Vibrational levels v = 0 to 4 of ²⁶Mg⁷⁵As

The ⁴Σ⁻ state of ²⁶Mg⁷⁵As, not rotating and with electron spin ignored, is modelled in cm⁻¹ on the whole line by

H = −2.831 d²/dx² + V, V = 4899y² + 610y³ − 670y⁴ − 700y⁵, y = 1 − e⁻ˣ < 1.

Here x = 1.8(r − 2.652) for a bond length r in Å, and the reduced mass 19.292 u gives the kinetic coefficient K = 2.831. V was fitted to CCSD(T)/def2-TZVPP energies from 2.37 to 3.22 Å (rms error 1 cm⁻¹ about its unrounded minimum) and made to keep a single well outside that range; the rounded numbers define H.

Enclose the eigenvalues E₀ < … < E₄. Could a single Morse curve have these 5 levels? All claims are about this model, not about experiment.

Bounds, including derived ones and any figure marked "at least", are rounded outwards (lower ones down, upper ones up). Unless stated otherwise, widths and differences come from the printed numbers.

A lower bound on E₄ from a trial function needs one on E₅ first. The Morse curve M = 4140y² − 1 lies under V, since V − M ≈ 1 + 759y² + 610y³ − 670y⁴ − 700y⁵ is never negative for y ≤ 1 (Sturm's theorem). Its levels, 216.521(v + ½) − 2.831(v + ½)² − 1, are lower bounds by the min–max principle: E₀ ≥ 106.5, E₁ ≥ 317.4, E₂ ≥ 522.6, E₃ ≥ 722.1, E₄ ≥ 916.0 and E₅ ≥ 1104.2.

As trial functions take φ_v = exp(−(40.8 − v)x − 41e⁻ˣ) L_v^(81.6 − 2v)(82e⁻ˣ), with L a Laguerre polynomial. They are the eigenfunctions of a Morse curve close to 4758.9(y + 0.00732)², and their mean energies ε and variances σ² are rational. Kato's inequalities, ε − σ²/(β − ε) ≤ E_v ≤ ε + σ²/(ε − α) for E_(v−1) ≤ α < ε < β ≤ E_(v+1), pass each level's best bound so far to its neighbour. Going down, the first step is 998.736 − 92.59/(1104.2 − 998.736) for E₄. Going up from E₀ ≤ 116.97, the first step is 346.413 + 60.95/229.443 for E₁.

v | ε | σ² | lower | upper
0 | 116.967 | 34.69 | 116.81 | 116.97
1 | 346.413 | 60.95 | 346.13 | 346.68
2 | 569.942 | 54.54 | 569.69 | 570.19
3 | 787.424 | 58.88 | 787.14 | 787.70
4 | 998.736 | 92.59 | 997.85 | 999.18

Lehmann's method uses all functions at once: if (H − λ)(H − 1104.2) is negative on a j-dimensional space, at least j levels lie between λ and 1104.2, and as at most 5 lie below that, E_(5−j) > λ. Take exp(−(36.8 + k)x − 41e⁻ˣ) for k = 0, …, N − 1, which span φ₀ to φ₄ at N = 5. With Ritz values from above, the widths, in parts per million of the fundamental (229.6 cm⁻¹), are as follows. The first row is the table above, and the others are taken before rounding. Only the first row's time includes optimizing the exponents.

functions | E₀ | E₁ | E₂ | E₃ | E₄ | time
one each | 700 | 2400 | 2200 | 2400 | 5800 | 400 ms
N = 5 | 2.1 | 42 | 170 | 630 | 3300 | 6 ms
N = 9 | <0.001 | <0.001 | 0.025 | 0.090 | 70 | 10 ms
N = 13 | <0.001 | <0.001 | <0.001 | <0.001 | 0.011 | 10 ms

Combining the same 5 functions divides the width by 330 for E₀, and by 1.8 for E₄. For v = 1 and 2, ε is provably below E_v (by up to 0.028), so the mean alone would have been a false upper bound. The best of these enclosures for ²⁶Mg⁷⁵As, rounded outwards, are:

v | E_v | E_v − 2E_(v−1) + E_(v−2)
0 | [116.83644, 116.83645] | –
1 | [346.42325, 346.42326] | –
2 | [569.97007, 569.97008] | [−6.04001, −6.03997]
3 | [787.39766, 787.39767] | [−6.11925, −6.11921]
4 | [998.62222, 998.62223] | [−6.20305, −6.20301]

A Morse spectrum has equal second differences, so these levels are not one. Extrapolating it from the lowest three gives 6E₂ − 8E₁ + 3E₀ for v = 4. That lies in [998.94366, 998.94383], and is too high by at least 0.32 cm⁻¹.

Gaps and ratios use the printed bounds unless stated. Intermediate decimals and uncertified values are each rounded from full precision.